A ring of 11 squares around 1/6 of a flux quantum

· A B C ·
D E ○ F G
H I J K ·

A flux f = 1/6 threads the hole ○, and the lettered unit squares are field-free, with Neumann walls. Bound the lowest eigenvalue λ₁ of the continuum magnetic Laplacian.

Bounds, including those on the difference between two levels, are rounded outwards (lower ones down, upper ones up). Gaps and that difference come from the printed bounds.

For an upper bound, let ψ have constant modulus, and let its phase change only across the strips from the hole to the outside: B and J of length 1; DE and FG of length 2. They add like resistors, to Σ1/length = 3, so λ₁ ≤ (π/3)²/(11×3) ≤ 0.0333.

From below, split ψ into its means on the squares and a remainder, which costs at least π². That gives 1/λ₁ ≤ 1/a + 1/π², where a is the lowest level of the squares' graph Laplacian, with the phase π/3 on IJ. Less 0.0127, that matrix has these Gaussian pivots:

square | neighbours | diagonal | pivot
A | B E | 1.9873 | 1.987
B | A C | 1.9873 | 1.484
C | B F | 1.9873 | 1.313
D | E H | 1.9873 | 1.987
E | A D I | 2.9873 | 1.723
F | C G K | 2.9873 | 2.187
G | F | 0.9873 | 0.530
H | D I | 1.9873 | 1.332
I | E H J | 2.9873 | 1.116
J | I K | 1.9873 | 1.091
K | F J | 1.9873 | 0.00088

All 11 are positive, so a > 0.0127 and λ₁ ≥ 0.0126. On Crouzeix–Raviart triangles of diameter h:

h | edges | Liu's bound | linear Ritz | gap/Ritz | time
1 | 76 | 0.0145 | 0.0198 | 27% | 9 ms
1/2 | 284 | 0.0158 | 0.0180 | 12% | 20 ms
1/4 | 1096 | 0.01640 | 0.01726 | 5.0% | 30 ms
1/8 | 4304 | 0.01665 | 0.01699 | 2.0% | 0.1 s

Given Liu's bound on a higher level, Lehmann–Goerisch with quartic elements encloses two.

f | graph bound | given | λ₁ | λ₂ | strips' bound
1/10 | 0.00461 | λ₃ ≥ 0.816 | 0.006079 to 0.006080 | 0.3759 to 0.3760 | π²/825 ≤ 0.0120
1/6 | 0.0126 | λ₃ ≥ 0.847 | 0.01681 to 0.01682 | 0.3459 to 0.3461 | π²/297 ≤ 0.0333
1/5 | 0.0182 | λ₃ ≥ 0.866 | 0.02414 to 0.02415 | 0.3278 to 0.3280 | 4π²/825 ≤ 0.0479
3/10 | 0.0405 | λ₃ ≥ 0.925 | 0.05361 to 0.05362 | 0.2677 to 0.2678 | 3π²/275 ≤ 0.108
2/5 | 0.0699 | λ₃ ≥ 0.975 | 0.09300 to 0.09301 | 0.2070 to 0.2071 | 16π²/825 ≤ 0.192
9/20 | 0.0860 | λ₃ ≥ 0.99 | 0.1145 to 0.1146 | 0.1797 to 0.1798 | 27π²/1100 ≤ 0.243
1/2 | 0.0959 | λ₃ ≥ 0.995 | 0.1282 to 0.1283 | 0.1641 to 0.1642 | π²/33 ≤ 0.300

At f = 1/2 they avoid crossing by 0.0358 to 0.0360, and the lower quartic state has these probabilities, in percent and uncertified:

   · 10.2  3.8  0.3    ·
18.9 14.9    ○  0.9  0.9
19.9 16.2  9.7  4.3    ·